Hydrogen in a spherical cavity with a harmonic potential and a Robin wall: local-energy bounds

In atomic units, H = −½∇² − 1/r + 0.00125r² acts in the 3D continuum region r < 8, with ∂ψ/∂r = −0.25ψ at r = 8. Bound E, the lowest level with ℓ = 1, from both sides. Levels are counted within that sector.

Bounds are rounded outwards (lower ones down, upper ones up). Gaps come from the printed numbers.

Put r = 8x and write the radial function as r f(x). On 0 < x < 1,
  Hf = [−25x f″ − 100f′ − (400 − 256x³)f]/(3200x).
The boundary condition is f′(1) = −3f(1). If f > 0 inside, E lies between the extremes of the local energy e = Hf/f (Barta). For e to stay finite, f needs f′(0) = −4f(0) (the cusp).

For f = a₀ + a₁x + a₂x² that means 4a₀ + a₁ = 0 and 3a₀ + 4a₁ + 5a₂ = 0, so f = 5 − 20x + 13x². It has a zero between 0 and 1/2, since f(1/2) = −7/4, and gives no bound.

Degree 6 allows:
  f = 64 − 256x + 482x² − 548x³ + 392x⁴ − 163x⁵ + 30x⁶,
  f′ = −256 + 964x − 1644x² + 1568x³ − 815x⁴ + 180x⁵,
  f″ = 964 − 3288x + 4704x² − 3260x³ + 900x⁴,
  3200x·Hf = −18100x + 53800x² − 38816x³ − 59336x⁴ + 148092x⁵ − 152288x⁶ + 100352x⁷ − 41728x⁸ + 7680x⁹,
  e = (−4525 + 13450x − 9704x² − 14834x³ + 37023x⁴ − 38072x⁵ + 25088x⁶ − 10432x⁷ + 1920x⁸)/(51200 − 204800x + 385600x² − 438400x³ + 313600x⁴ − 130400x⁵ + 24000x⁶).
Expand both polynomials in x^j(1 − x)^(8 − j):
j | numerator | denominator | ratio
0 | −4525 | 51200 | −0.0884
1 | −22750 | 204800 | −0.1111
2 | −42254 | 385600 | −0.1096
3 | −44008 | 441600 | −0.0997
4 | −28707 | 321600 | −0.0893
5 | −15050 | 151200 | −0.0995
6 | −5140 | 47200 | −0.1089
7 | −824 | 8800 | −0.0936
8 | −86 | 800 | −0.1075
The denominators are positive, so f has no other zero and e is a weighted mean of the ratios. Rows 1 and 0, rounded outwards, prove −0.1111 ≤ E ≤ −0.0883.

Degree 8 does better:
  f = 128 − 512x + 984x² − 1227x³ + 1127x⁴ − 789x⁵ + 400x⁶ − 128x⁷ + 19x⁸,
  f′ = −512 + 1968x − 3681x² + 4508x³ − 3945x⁴ + 2400x⁵ − 896x⁶ + 152x⁷,
  f″ = 1968 − 7362x + 13524x² − 15780x³ + 12000x⁴ − 5376x⁵ + 1064x⁶,
  3200x·Hf = −41200x + 158550x² − 265332x³ + 207128x⁴ + 27504x⁵ − 250112x⁶ + 297912x⁷ − 209584x⁸ + 102400x⁹ − 32768x¹⁰ + 4864x¹¹,
  e = (−20600 + 79275x − 132666x² + 103564x³ + 13752x⁴ − 125056x⁵ + 148956x⁶ − 104792x⁷ + 51200x⁸ − 16384x⁹ + 2432x¹⁰)/(204800 − 819200x + 1574400x² − 1963200x³ + 1803200x⁴ − 1262400x⁵ + 640000x⁶ − 204800x⁷ + 30400x⁸).
Expand both polynomials in x^j(1 − x)^(10 − j):
j | numerator | denominator | ratio
0 | −20600 | 204800 | −0.10059
1 | −126725 | 1228800 | −0.10313
2 | −346191 | 3417600 | −0.10130
3 | −575864 | 5716800 | −0.10073
4 | −642848 | 6339200 | −0.10141
5 | −499546 | 4886400 | −0.10223
6 | −269274 | 2660800 | −0.10120
7 | −101944 | 1012800 | −0.10066
8 | −26624 | 260800 | −0.10209
9 | −4209 | 41600 | −0.10118
10 | −319 | 3200 | −0.09969
Rows 1 and 10, rounded outwards, prove −0.10313 ≤ E ≤ −0.09968. Subdivision sharpens that to −0.10175 ≤ E ≤ −0.09968, with e least near x = 0.19.

The next level in the sector is Δ ≈ 0.170 higher. Polynomials fitted to flatten e about a numerical solution's energy, checked exactly, give:
degree | lower | upper | gap/Δ | seconds
4 | −0.16 | −0.01 | 0.88 | 0.008
6 | −0.1050 | −0.0974 | 0.045 | 0.01
8 | −0.10152 | −0.10128 | 0.0014 | 0.01
10 | −0.1014047 | −0.1014000 | 2.8e-5 | 0.02
13 | −0.101402406 | −0.101402395 | 6.5e-8 | 0.03

At E ≈ −0.1014 the eigenfunction's series begins 1 − 4x + 7.70x² − 9.73x³ + 9.49x⁴ − 7.98x⁵, and f/128 begins 1 − 4x + 7.69x² − 9.59x³ + 8.80x⁴ − 6.16x⁵. The printed f of degree 8 has ⟨r⟩ ≈ 4.282, against 4.278 for the eigenfunction (both uncertified). Its bounds are 0.012 Δ apart, while its mean energy is only 1.6e-6 Δ above E (from unrounded values).

Local-energy bounds on the same level with ∂ψ/∂r = −σψ at r = 8:
σ | lower | upper
0 | −0.11327 | −0.11326
0.1 | −0.10711 | −0.10710
1 | −0.09178 | −0.09177
∞ (ψ = 0) | −0.08459 | −0.08458